How many s, p, d, f and g electrons does U¹⁰⁺ have?

The uranium ion U¹⁰⁺ has 82 electrons and a fixed nucleus, with H = Σᵢ(−½∇ᵢ² − 92/rᵢ) + W (continuum, nonrelativistic, atomic units), where W sums 1/rᵢⱼ over 3321 pairs. Let n count the electrons with orbital angular momentum l. Bound ⟨n⟩ in an exact ground state, of energy E.

Bounds are rounded outwards (lower ones down, upper ones up). The gap and percentages come from the printed numbers.

The Hartree–Fock determinant [Xe] 4f¹⁴ 5d¹⁰ 5f² 6s² ³H gives E ≤ −25641. So for any number t, a lower bound L on H + tn gives, in the ground state, t⟨n⟩ ≥ L − E ≥ L + 25641. Smearing the 82 electrons to Gaussians of width s lowers their repulsion, and their difference from a screening charge (charges q shaped like exp(−r²/a²)) has a positive Coulomb energy. Dropping that square gives Onsager's inequality W ≥ Σᵢu(rᵢ) − D, with u(r) = maxₛ[Σq erf(r/√(a² + s²))/r − 1/(√(2π)s)] and D = ΣΣqq′/√(π(a² + a′²)). That leaves independent electrons, whose lowest levels we add up. At t = 0, (q, a) = (3.5, 0.022), (14.5, 0.081), (35.2, 0.25), (28.2, 0.69) gives D ≤ 9474.07 (the unrounded sum of self-energies near 222, 1036, 1977, 460 and cross terms near 682, 554, 161, 2192, 664, 1526). At a few radii, with one term for each Gaussian and the smeared electron's self-energy last, adding the terms as rounded:

r | best s | u(r) | screened charge 92 − ru
0.01 | 0.012 | 150 + 199 + 159 + 46 − 33 = 521 | 86.8
0.03 | 0.017 | 102 + 189 + 158 + 46 − 23 = 472 | 77.8
0.1 | 0.035 | 35.0 + 129.2 + 149.5 + 45.7 − 11.4 = 348.0 | 57.2
0.3 | 0.083 | 11.7 + 48.3 + 104.7 + 43.1 − 4.8 = 203.0 | 31.1
1 | 0.31 | 3.50 + 14.50 + 35.19 + 26.46 − 1.29 = 78.36 | 13.6
3 | 1.2 | 1.17 + 4.83 + 11.73 + 9.38 − 0.33 = 26.78 | 11.7

Lower bounds on the filled levels of −½∇² − 92/r + u are 1s² −3727.51, 2s² −656.24, 2p⁶ −636.96, 3s² −171.46, 3p⁶ −161.61, 3d¹⁰ −142.71, 4s² −48.15, 4p⁶ −43.51, 4d¹⁰ −34.72, 4f¹⁴ −22.53, 5s² −15.03, 5p⁶ −13.17, 5d¹⁰ −9.87, 6s² −6.38, 5f² −5.95, so E ≥ −16581.36 − 9474.07 ≥ −26056. That gap, 415 or 1.6% of the upper bound's size, gets divided by t, so t can't be small, while a large t distorts the atom.

The term tn shifts every level of one l by t, so t > 0 bounds the count from below and t < 0 from above. Each time the screening is refitted and the levels are refilled. An l that the determinant leaves empty is only lowered. The table has the best t tried from a round series, and, if that gives information, a smaller and a larger one.

l | t | L | count
s | 100 | −25351 | ≥ 2.9
s | 200 | −24812 | ≥ 4.1
s | 500 | −23612 | ≥ 4.0
s | −20 | −26409 | ≤ 38.4
s | −50 | −27319 | ≤ 33.6
s | −100 | −29499 | ≤ 38.6
p | 70 | −24932 | ≥ 10.1
p | 150 | −23972 | ≥ 11.1
p | 300 | −22946 | ≥ 8.9
p | −20 | −26734 | ≤ 54.7
p | −50 | −28061 | ≤ 48.4
p | −100 | −30985 | ≤ 53.5
d | 70 | −24973 | ≥ 9.5
d | 150 | −24173 | ≥ 9.7
d | 300 | −23997 | ≥ 5.4
d | −20 | −26800 | ≤ 58.0
d | −50 | −28269 | ≤ 52.6
d | −100 | −31278 | ≤ 56.4
f | 3000 | −25697 | ≥ −0.1 (no information)
f | −20 | −26640 | ≤ 50.0
f | −50 | −27809 | ≤ 43.4
f | −100 | −30410 | ≤ 47.7
g | −15 | −26191 | ≤ 36.7
g | −30 | −26529 | ≤ 29.6
g | −70 | −28036 | ≤ 34.3

With the s levels raised by 200, (q, a) = (3.2, 0.021), (13.1, 0.076), (31.7, 0.23), (33.7, 0.67) gives D ≤ 9166.53 and, per electron, the lower bounds 1s² −3536.52, 2p⁶ −645.16, 2s² −464.14, 3p⁶ −167.56, 3d¹⁰ −149.10, 4p⁶ −46.78, 4d¹⁰ −38.08, 4f¹⁴ −26.06, 5p⁶ −13.88, 5d¹⁰ −10.44, 5f¹⁰ −6.26, so H + tn ≥ −15645.24 − 9166.53 ≥ −24812. Compared with t = 0, the filling has 8 more in 5f, with 2 fewer in 3s, 2 fewer in 4s, 2 fewer in 5s and 2 fewer in 6s. Hence the s count is ≥ (−24812 + 25641)/200 ≥ 4.1.

With the p levels lowered by 50, (q, a) = (4.6, 0.026), (18.5, 0.097), (31.3, 0.31), (25.1, 1.8) gives D ≤ 7471.05 and, per electron, the lower bounds 1s² −3762.96, 2p⁶ −721.34, 2s² −690.97, 3p⁶ −245.64, 3s² −205.43, 3d¹⁰ −177.08, 4p⁶ −121.40, 5p⁶ −81.53, 4s² −75.95, 6p⁶ −65.50, 4d¹⁰ −62.98, 7p⁶ −58.03, 8p⁶ −54.54, 9p⁶ −52.92, 10p⁶ −52.07, so H + tn ≥ −20589.04 − 7471.05 ≥ −28061. Compared with t = 0, the filling has 6 more in 6p, 6 more in 7p, 6 more in 8p, 6 more in 9p and 6 more in 10p, with 14 fewer in 4f, 2 fewer in 5s, 10 fewer in 5d, 2 fewer in 5f and 2 fewer in 6s. Hence the p count is ≤ (−28061 + 25641)/(−50) ≤ 48.4.

With the f levels lowered by 50, (q, a) = (4.6, 0.026), (17.7, 0.1), (31.2, 0.28), (27.2, 1.1) gives D ≤ 8254.47 and, per electron, the lower bounds 1s² −3753.98, 2s² −679.17, 2p⁶ −660.19, 3s² −191.27, 3p⁶ −181.54, 3d¹⁰ −163.10, 4f¹⁴ −89.27, 4s² −64.20, 5f¹⁴ −63.94, 4p⁶ −59.62, 6f¹⁴ −55.69, 7f⁴ −53.21, so H + tn ≥ −19553.78 − 8254.47 ≥ −27809. Compared with t = 0, the filling has 12 more in 5f, 14 more in 6f and 4 more in 7f, with 10 fewer in 4d, 2 fewer in 5s, 6 fewer in 5p, 10 fewer in 5d and 2 fewer in 6s. Hence the f count is ≤ (−27809 + 25641)/(−50) ≤ 43.4.

Taking the best rows, and that each count lies between 0 and 82:

l | determinant | certified
s | 2 + 2 + 2 + 2 + 2 + 2 | 4.1 to 33.6
p | 6 + 6 + 6 + 6 | 11.1 to 48.4
d | 10 + 10 + 10 | 9.7 to 52.6
f | 14 + 2 | 0.0 to 43.4
g | 0 | 0.0 to 29.6

The lower bounds account for 24.9 of the 82 electrons, or 30%. The table shows a positive mean count for s, p and d, and leaves that open for f and g.